Exact dimer ground states of a spin-(½, ½, 1, 1) chain with two dimers per cell

Each cell n ∈ ℤ has spins aₙ, bₙ, cₙ and dₙ of lengths ½, ½, 1 and 1 (ħ = 1), in that order. With Tₙ = aₙ + bₙ and Uₙ = cₙ + dₙ,

H = D + λV, D = Σₙ [0.5 Tₙ² + 0.5 Uₙ²], V = Σₙ [dₙ·Tₙ₊₁ + aₙ₊₁·Tₙ + aₙ·Uₙ].

Singlets on these dimers have energy 0. Bracket the range −λ₋ ≤ λ ≤ λ₊ in which no state is lower.

Bounds are rounded outwards (lower ones down, upper ones up), but values after ≈ are rounded to the nearest. Percentages come from the printed bounds.

If C is a spin, or a sum of spins, outside a dimer of total spin T, and has length at most ℓ, then −r T²/2 ≤ C·T ≤ ℓ T²/2, with r = 1 for ℓ = ½ and ℓ + 1 otherwise, the triplet being the worst case. H ≥ 0 as long as each dimer's term in D pays for its terms in λV.

For λ > 0, the terms of V, grouped by dimer, obey (dₙ₋₁ + aₙ₊₁)·Tₙ ≥ −(5/2) Tₙ²/2 and aₙ·Uₙ ≥ −Uₙ²/2, so λ₊ ≥ 2/5. H is also the sum of the translates of

(1/3) T₂² + (1/6) T₃² + 0.5 U₂² + λ[(1/6) d₁·T₂ + (5/6) d₂·T₃ + a₃·T₂ + a₂·U₂],

which on d₁…b₃ first turns negative at |λ| = 0.5597 for total spin 0, 0.5513 for 1, 0.5736 for 2 and 1.3835 for 3 (and no sooner for any other), so λ₊ ≥ 0.551.

Any state with ⟨λV⟩ < 0 wins once |λ| > ⟨D⟩/|⟨V⟩|. Trial states that gained little or nothing are left out. As a product state that repeats every two cells, couple c₁ + b₂ (spin 3/2) with d₁ to total spin ½, pointing down, so that ⟨c₁·d₁⟩ = −5/3, ⟨d₁·b₂⟩ = −5/6, ⟨cᶻ₁⟩ = −5/9, ⟨bᶻ₂⟩ = −5/18 and ⟨dᶻ₁⟩ = 1/3; likewise c₂ + b₃ with d₂, pointing up; point a₁ up and a₂ down. Per cell this has ⟨D⟩ = 11/9 and ⟨V⟩ = −3/2, so λ₊ ≤ 22/27 ≈ 0.8148. The best state of a finite run, with singlets elsewhere, gives λ₊ ≤ 0.7195 on c₁…b₃ (total spin 0) and 0.7055 on a₁…b₃ (0). Matrix-product states of bond dimension χ give λ₊ ≤ 1.4269/2.0335 ≤ 0.7017 (χ = 4), 1.1796/1.8475 ≤ 0.6385 (χ = 8), 0.8908/1.4197 ≤ 0.6275 (χ = 16) and 0.8305/1.3308 ≤ 0.6241 (χ = 32). The shares printed above for d₁…b₃ are rounded, so its optimized bound below is higher. Sharing each term among its copies in a cluster, equally or optimally, gives these lower bounds on λ₊:

best cluster tried of each length | equal shares | optimized | short of 0.6241 by | time
a₁…b₂ | 0.539 | 0.539 | 14% | 0.04 s
d₁…b₃ | 0.378 | 0.553 | 11% | 0.08 s
c₁…b₃ | 0.508 | 0.557 | 11% | 0.1 s
a₁…a₃ | 0.380 | 0.564 | 9.6% | 0.5 s
a₁…b₃ | 0.526 | 0.588 | 5.8% | 3 s

So 0.588 ≤ λ₊ ≤ 0.6241. The lower bound comes from the row a₁…b₃, and the upper from the state with χ = 32, by separate certificates that are not printed.

For λ < 0, the terms of −V, grouped by dimer, obey −(dₙ₋₁ + aₙ₊₁)·Tₙ ≥ −(3/2) Tₙ²/2 and −aₙ·Uₙ ≥ −(1/2) Uₙ²/2, so λ₋ ≥ 2/3. H is also the sum of the translates of

0.2 T₁² + 0.3 T₂² + 0.5 U₁² + λ[d₁·T₂ + a₂·T₁ + a₁·U₁],

which on a₁…b₂ first turns negative at |λ| = 0.8771 for total spin 1, 0.8622 for 2, 1.1349 for 3 and 1.6000 for 4 (and no sooner for any other), so λ₋ ≥ 0.862.

As a product state that repeats every cell, couple d₁ + b₂ (spin 3/2) with c₁ to total spin ½, pointing up, so that ⟨c₁·d₁⟩ = −5/3, ⟨c₁·b₂⟩ = −5/6, ⟨dᶻ₁⟩ = 5/9, ⟨bᶻ₂⟩ = 5/18 and ⟨cᶻ₁⟩ = −1/3; point a₁ up. Per cell this has ⟨D⟩ = 11/9 and ⟨V⟩ = 23/18, so λ₋ ≤ 22/23 ≈ 0.9565. Matrix-product states give λ₋ ≤ 1.2825/1.4281 ≤ 0.8981 (χ = 4), 1.2403/1.4039 ≤ 0.8835 (χ = 8) and 1.2391/1.4049 ≤ 0.882 (χ = 16). Clusters give these lower bounds on λ₋:

best cluster tried of each length | equal shares | optimized | short of 0.882 by | time
a₁…b₂ | 0.798 | 0.862 | 2.3% | 0.03 s
a₁…c₂ | 0.798 | 0.862 | 2.3% | 0.05 s
c₁…b₃ | 0.777 | 0.8629 | 2.2% | 0.2 s
a₁…a₃ | 0.548 | 0.865 | 1.9% | 0.5 s
a₁…b₃ | 0.720 | 0.871 | 1.2% | 3 s

So 0.871 ≤ λ₋ ≤ 0.882. The lower bound comes from the row a₁…b₃, and the upper from the state with χ = 16, by separate certificates that are not printed.